A quantum Hall bilayer at total filling 1/2 of graphene's N = 3 Landau level, with bare Coulomb repulsion

Spin-polarized electrons, half in each of two infinite planes, are confined to graphene's N = 3 Landau level, at total filling ν = 1/2, with no tunnelling. Lengths are in magnetic lengths ℓ, and energies in e²/ℓ. The pair potential is v(r) = 1/r, with transform v̂(k) = 2π/k. The level's form factor is F = 1 − (5/4)x + (1/4)x² − (1/96)x³, with x = k². Between the layers it is v_o = v(√(r² + d²)), for separations d = 0.5, 1.5 and 4. We bound ε, the least interaction energy per particle less the uniform mean field, in this projected model.

Bounds are rounded outwards: lower ones and their terms down, and upper ones (the trial states' energies) up. Gaps and percentages come from the printed numbers.

A particle has on average aₘ ≥ 0 partners of relative angular momentum m in its own layer, and bₘ ≥ 0 in the other. The guiding centres Rⱼ have three nonnegative structure factors s = ⟨|Σⱼσⱼ exp(ik·Rⱼ)|²⟩/N, averaged over angles. In s₊, σ = 1 and the mean density's peak is removed; in s₋, σ = ±1 by layer; and in sₓ, σ flips the layer. With [f] = ∫s f exp(−x/2) dx, x = k² and Laguerre's Lₘ(x),

aₘ = 1/2 − 2(−1)ᵐ + ([Lₘ]₊ + [Lₘ]₋)/2, bₘ = 1/2 + ([Lₘ]₊ − [Lₘ]₋)/2, [Lₘ]ₓ = (−1)ᵐ(2 − bₘ).

The last relation holds because swapping a pair's labels is, by the statistics, swapping its positions. Likewise aₘ = 0 for even m. With U_± = F²(v̂ ± v̂_o)/(8π), ε = ε₀ + ([U₊]₊ + [U₋]₋)/2, where ε₀ = −½∫(U₊ + U₋) exp(−x/2) dx = −0.31517, rounded down. Since s ≥ 0, any W ≤ U has [W] ≤ [U], and any Y ≥ 0 has [Y] ≥ 0. A certificate is a W whose moment the constraints bound from below. Interval arithmetic proves each inequality for all x > 0.

d = 0.5.
W₊ = 0.028425L₀ − 0.000005L₁ + 0.013245L₂ + 0.005285L₃ + 0.01511L₄ + 0.01466L₅ + 0.00749L₆ + 0.00089L₇ = 0.0851 − 0.22725x + 0.3974x²/2 − 0.393275x³/6 + 0.23191x⁴/24 − 0.07829x⁵/120 + 0.01372x⁶/720 − 0.00089x⁷/5040 ≤ U₊
W₋ = 0.022865L₀ + 0.000005L₁ + 0.010305L₂ + 0.005295L₃ + 0.01255L₄ + 0.01185L₅ + 0.00622L₆ + 0.00089L₇ = 0.06998 − 0.1895x + 0.33198x²/2 − 0.329545x³/6 + 0.19625x⁴/24 − 0.06786x⁵/120 + 0.01245x⁶/720 − 0.00089x⁷/5040 ≤ U₋
Y = 0.00001L₀ − 0.00001L₁ + 0.00001L₂ − 0.00001L₃ + 0.00001L₄ = 0.00001 − 0.00002x + 0.00004x²/2 − 0.00003x³/6 + 0.00001x⁴/24 ≥ 0

x | 0.5 | 1 | 1.3 | 1.6 | 4.5 | 5.6 | 6.1 | 10.3
U₊ | 0.1145 | 0.00004 | 0.0174 | 0.0491 | 0.0415 | 0.00002 | 0.0128 | 0.9972
W₊ | 0.0135 | 0.00003 | 0.0067 | 0.0185 | 0.0234 | −0.00005 | 0.0099 | 0.9063
U₋ | 0.0200 | 0.00001 | 0.0048 | 0.0150 | 0.0202 | 8×10⁻⁶ | 0.0070 | 0.6635
W₋ | 0.0104 | −0.0008 | 0.0048 | 0.0147 | 0.0202 | −0.0012 | 0.0048 | 0.6631
Y | 4×10⁻⁶ | 5×10⁻⁶ | 8×10⁻⁶ | 0.00001 | 0.00004 | 0.0001 | 0.0001 | 0.0012

So [W₊]₊ + [W₋]₋ − [Y]ₓ = 0.15458 − 0.1702ν + 0.00557b₀ + 0.00295b₂ + 0.01058a₃ + 0.00257b₄ + 0.02651a₅ + 0.00281b₅ + 0.00127b₆ + 0.00178a₇, and ε ≥ −0.31517 + 0.03474 = −0.28043.

d = 1.5.
W₊ = 0.034L₀ − 0.00005L₁ + 0.01365L₂ + 0.0088L₃ + 0.01795L₄ + 0.017L₅ + 0.009L₆ + 0.00175L₇ = 0.1021 − 0.2767x + 0.4895x²/2 − 0.49185x³/6 + 0.2992x⁴/24 − 0.10775x⁵/120 + 0.02125x⁶/720 − 0.00175x⁷/5040 ≤ U₊
W₋ = 0.0336L₀ + 0.00005L₁ + 0.01335L₂ + 0.0089L₃ + 0.01805L₄ + 0.0171L₅ + 0.0091L₆ + 0.00185L₇ = 0.102 − 0.2787x + 0.4947x²/2 − 0.49885x³/6 + 0.3048x⁴/24 − 0.11055x⁵/120 + 0.02205x⁶/720 − 0.00185x⁷/5040 ≤ U₋
Y = 0.0002L₀ − 0.0001L₁ + 0.0001L₂ − 0.0001L₃ + 0.0001L₄ − 0.0001L₅ + 0.0001L₆ − 0.0001L₇ = 0.0001 + 0.0004x − 0.0012x²/2 + 0.0022x³/6 − 0.0024x⁴/24 + 0.0016x⁵/120 − 0.0006x⁶/720 + 0.0001x⁷/5040 ≥ 0

x | 0.5 | 1 | 1.1 | 1.8 | 4.5 | 5 | 6.2 | 10.5
U₊ | 0.09056 | 0.00003 | 0.00215 | 0.05297 | 0.03214 | 0.01056 | 0.01464 | 0.8877
W₊ | 0.01544 | −0.00023 | 0.00163 | 0.03384 | 0.03047 | 0.01018 | 0.00699 | 0.8835
U₋ | 0.04398 | 0.00002 | 0.00141 | 0.04048 | 0.02958 | 0.00985 | 0.01396 | 0.8740
W₋ | 0.01486 | −0.00068 | 0.00123 | 0.03380 | 0.02882 | 0.00797 | 0.00352 | 0.8664
Y | 0.00019 | 0.00018 | 0.00018 | 0.00019 | 0.00058 | 0.00063 | 0.00094 | 0.01126

So [W₊]₊ + [W₋]₋ − [Y]ₓ = 0.1848 − 0.2042ν + 0.0006b₀ + 0.0004b₂ + 0.0177a₃ + 0.0341a₅ + 0.0036a₇, and ε ≥ −0.31517 + 0.04135 = −0.27382.

d = 4.
W₊ = 0.03475L₀ − 0.00005L₁ + 0.0135L₂ + 0.00925L₃ + 0.01845L₄ + 0.01745L₅ + 0.00925L₆ + 0.0019L₇ = 0.1045 − 0.28455x + 0.5051x²/2 − 0.50905x³/6 + 0.31095x⁴/24 − 0.11285x⁵/120 + 0.02255x⁶/720 − 0.0019x⁷/5040 ≤ U₊
W₋ = 0.03485L₀ + 0.00005L₁ + 0.0136L₂ + 0.00935L₃ + 0.01855L₄ + 0.01755L₅ + 0.00935L₆ + 0.002L₇ = 0.1053 − 0.28735x + 0.5107x²/2 − 0.51605x³/6 + 0.31655x⁴/24 − 0.11565x⁵/120 + 0.02335x⁶/720 − 0.002x⁷/5040 ≤ U₋
Y = 0.0002L₀ − 0.0001L₁ + 0.0001L₂ − 0.0001L₃ + 0.0001L₄ − 0.0001L₅ + 0.0001L₆ − 0.0001L₇ = 0.0001 + 0.0004x − 0.0012x²/2 + 0.0022x³/6 − 0.0024x⁴/24 + 0.0016x⁵/120 − 0.0006x⁶/720 + 0.0001x⁷/5040 ≥ 0

x | 0.5 | 1.1 | 1.8 | 4.6 | 6.5 | 10.5 | 15
U₊ | 0.07125 | 0.00180 | 0.04694 | 0.02618 | 0.03263 | 0.8808 | 0.7217
W₊ | 0.01554 | 0.00167 | 0.03506 | 0.02587 | 0.01894 | 0.8724 | 0.4374
U₋ | 0.06329 | 0.00175 | 0.04651 | 0.02617 | 0.03263 | 0.8808 | 0.7217
W₋ | 0.01551 | 0.00153 | 0.03513 | 0.02556 | 0.01930 | 0.8700 | 0.4486
Y | 0.00019 | 0.00018 | 0.00019 | 0.00059 | 0.00112 | 0.01126 | 0.06898

So [W₊]₊ + [W₋]₋ − [Y]ₓ = 0.1878 − 0.209ν + 0.0001b₀ + 0.0186a₃ + 0.035a₅ + 0.0039a₇, and ε ≥ −0.31517 + 0.04165 = −0.27352.

Upper bounds come from Hartree–Fock states. In a coherent one every electron is in the layers' even superposition, and in a staggered one each layer has its own shifted copy of the pattern.

State | d = 0.5 | d = 1.5 | d = 4
coherent uniform occupation | −0.1369 | −0.1199 | −0.1033
coherent stripes | −0.2393 (period 6.7) | −0.2115 (period 6.7) | −0.1811 (period 6.8)
coherent triangular Wigner crystal | −0.2234 | −0.1999 | −0.1705
coherent triangular crystal of 2-particle bubbles | −0.2238 | −0.2002 | −0.1710
coherent triangular crystal of 3-particle bubbles | −0.2357 | −0.2091 | −0.1789
coherent triangular crystal of 4-particle bubbles | −0.2380 | −0.2109 | −0.1805
coherent triangular crystal of 5-particle bubbles | −0.2336 | −0.2075 | −0.1778
staggered stripes | −0.2258 (period 6.5) | −0.2270 (period 6.6) | −0.2271 (period 6.5)
staggered triangular Wigner crystal | −0.2202 | −0.2158 | −0.2143
staggered square Wigner crystal | −0.2232 | −0.2202 | −0.2187
staggered square crystal of 2-particle bubbles | −0.2406 | −0.2407 | −0.2403

Optimized lower bounds follow, first from the pair constraints up to a given m, and last with one group of them left out.

Constraints | d = 0.5 | d = 1.5 | d = 4 | Time
s ≥ 0 alone | −0.3152 | −0.3152 | −0.3152 | –
m ≤ 1 | −0.3152 | −0.3152 | −0.3152 | 0.2 s
m ≤ 3 | −0.3152 | −0.3152 | −0.3152 | 0.2 s
m ≤ 5 | −0.3022 | −0.3010 | −0.3010 | 0.2 s
m ≤ 7 | −0.2804 | −0.2723 | −0.2718 | 0.3 s
m ≤ 11 | −0.2800 | −0.2709 | −0.2701 | 0.4 s
m ≤ 15 | −0.2798 | −0.2707 | −0.2699 | 0.5 s
m ≤ 19 | −0.2798 | −0.2707 | −0.2699 | 0.6 s
m ≤ 19 without the statistics' zeros | −0.2798 | −0.2711 | −0.2703 | –
m ≤ 18 without aₘ ≥ 0 | −0.3137 | −0.3137 | −0.3137 | –
m ≤ 19 without bₘ ≥ 0 | −0.2819 | −0.2712 | −0.2699 | –
m ≤ 19 without sₓ ≥ 0 | −0.2798 | −0.2707 | −0.2699 | –

With gaps relative to the best trial energy:
At d = 0.5, −0.2798 ≤ ε ≤ −0.2406 (16%).
At d = 1.5, −0.2707 ≤ ε ≤ −0.2407 (12%).
At d = 4, −0.2699 ≤ ε ≤ −0.2403 (12%).

The first amplitudes at the relaxations' optima are uncertified, and 0 means under 0.0005.

m | 0 | 1 | 2 | 3 | 4 | 5 | 6 | 7
pseudopotential Vₘ in a layer | 0.470 | 0.349 | 0.345 | 0.310 | 0.306 | 0.282 | 0.247 | 0.214
d = 0.5, Vₘ across | 0.401 | 0.331 | 0.311 | 0.288 | 0.272 | 0.252 | 0.229 | 0.209
d = 0.5, aₘ | 0 | 0.73 | 0 | 0 | 0 | 0 | 0 | 0
d = 0.5, bₘ | 0 | 1.35 | 0 | 1.53 | 0 | 0 | 0 | 2.18
d = 1.5, Vₘ across | 0.309 | 0.279 | 0.260 | 0.243 | 0.228 | 0.214 | 0.201 | 0.189
d = 1.5, aₘ | 0 | 0.78 | 0 | 0 | 0 | 0 | 0 | 0
d = 1.5, bₘ | 0 | 1.11 | 0 | 1.82 | 0 | 0 | 0 | 2.44
d = 4, Vₘ across | 0.192 | 0.183 | 0.175 | 0.168 | 0.161 | 0.155 | 0.150 | 0.145
d = 4, aₘ | 0 | 0.83 | 0 | 0 | 0 | 0 | 0 | 0
d = 4, bₘ | 0 | 0 | 0.44 | 3.20 | 0.23 | 0 | 0 | 0.05